A Delsarte–Yudin test of the vectors with 3 nonzero entries ±1 in 7 dimensions as a ground state of 1/r² on S⁶

N = 280 classical particles lie on the unit sphere in ℝ⁷, and r is the chord between two. The energy E sums 1/r² over all 39060 pairs, and E₀ is its minimum. The candidate is the vectors in ℝ⁷ with 3 entries ±1 and any others 0, normalized.

Bounds are rounded outwards (lower ones down, upper ones up). Unlike other decimals, differences from a bound (also as percentages) use its printed value.

A vector that shares j nonzero positions with a given one, i of them with the opposite sign, can be chosen in C(3, j) C(j, i) C(4, 3 − j) 2^(3 − j) ways, and the inner product is (j − 2i)/3.

With t = x·y = 1 − r²/2, a pair has f(t) = 1/(2 − 2t). The zonal polynomials of S⁶ are P₁ = t, P₂ = (7t² − 1)/6, P₃ = (3t³ − t)/2, P₄ = (33t⁴ − 18t² + 1)/16, P₅ = (143t⁵ − 110t³ + 15t)/48, P₆ = (143t⁶ − 143t⁴ + 33t² − 1)/32, P₇ = (221t⁷ − 273t⁵ + 91t³ − 7t)/32, … Decimals are calculated from unrounded values, and then rounded.
t | partners n | f | P₂ | P₃ | P₄ | P₅
−1 | 1 | 1/4 | 1 | −1 | 1 | −1
−2/3 | 24 | 3/10 | 19/54 | −1/9 | −13/432 | 457/5832
−1/3 | 75 | 3/8 | −1/27 | 1/9 | −1/27 | −23/729
0 | 80 | 1/2 | −1/6 | 0 | 1/16 | 0
1/3 | 75 | 3/4 | −1/27 | −1/9 | −1/27 | 23/729
2/3 | 24 | 3/2 | 19/54 | 1/9 | −13/432 | −457/5832
So E/N = ½ Σ n f = 6713/80. The candidate's structure factors S_k = 1 + Σ n P_k are S₁ = 0, S₂ = 0, S₃ = 0, S₄ = 0, S₅ = 0, S₆ = 130/81, S₇ = 0, S₈ = 2465/2187, so it's a 5-design. Any configuration's S_k are sums of squares, and for h = Σ c_k P_k,
2E/N = 280c₀ − h(1) + Σ n (f − h) + Σ_(k≥1) c_k S_k.
A bound needs h ≤ f and c₁, c₂, … ≥ 0.

In an ideal 7-design, the 279 partners would have Σt = −1, Σt² = 39, Σt³ = −1, Σt⁴ = 37/3, Σt⁵ = −1, Σt⁶ = 167/33, Σt⁷ = −1. Gauss quadrature puts them at the roots of 99t⁴ + 33t³ − 45t² − 9t + 2, that is at −0.733, −0.3333, 0.1393, 0.5937, with weights 18.89, 93.46, 120.91, 45.74. Let h touch f nearby. The divided differences of f at −3/4, −3/4, −1/3, −1/3, 1/5, 1/5, 3/5, 3/5 start, order by order, with 2/7, 8/49, 6/49, 9/98, 45/392, 225/1568, 1125/3136, 5625/6272.
Newton's products expand as
t + 3/4 = 3/4 + P₁
(t + 3/4)² = 79/112 + (3/2) P₁ + (6/7) P₂
(t + 3/4)²(t + 1/3) = 151/336 + (67/48) P₁ + (11/7) P₂ + (2/3) P₃
(t + 3/4)²(t + 1/3)² = 22/63 + (91/72) P₁ + (3515/1848) P₂ + (13/9) P₃ + (16/33) P₄
(t + 3/4)²(t + 1/3)²(t − 1/5) = 31/280 + (6167/11880) P₁ + (2027/1848) P₂ + (18809/14040) P₃ + (472/495) P₄ + (48/143) P₅
(t + 3/4)²(t + 1/3)²(t − 1/5)² = 5407/103950 + (1861/7425) P₁ + (8873/15015) P₂ + (15419/17550) P₃ + (6649/7425) P₄ + (424/715) P₅ + (32/143) P₆
(t + 3/4)²(t + 1/3)²(t − 1/5)²(t − 3/5) = 2389/519750 + (31807/965250) P₁ + (4999/50050) P₂ + (18253/87750) P₃ + (11113/37125) P₄ + (62561/182325) P₅ + (112/429) P₆ + (32/221) P₇
So h = 296799/482944 + (312955/384384) P₁ + 0.926583 P₂ + (112643/122304) P₃ + (53965/68992) P₄ + 0.568633 P₅ + (17625/56056) P₆ + (5625/43316) P₇. The slack f − h = (5625/6272)(t + 3/4)²(t + 1/3)²(t − 1/5)²(t − 3/5)²/(1 − t) is nonnegative on [−1, 1). Hence E₀/N ≥ (280c₀ − h(1))/2 = (280 × 296799/482944 − 71/14)/2, and
83.502 ≤ E₀/N ≤ 83.913.

These bounds differ by 0.411, which is 13% of the 3.27 saved over random positions. Of the slack, 5.6% comes from t = −1, 1.5% from t = −2/3, 7.9% from t = 0, 8.1% from t = 1/3, 15.3% from t = 2/3 and 61.6% from S₆.

Lower degrees give 69 (degree 1, contacts at −0.004), 75.1 (degree 2, contacts at −1, 0.137), 80.5 (degree 3, contacts at −0.385, 0.363), 81.8 (degree 4, contacts at −1, −0.253, 0.44), 83.06 (degree 5, contacts at −0.591, −0.03, 0.535) and 83.36 (degree 6).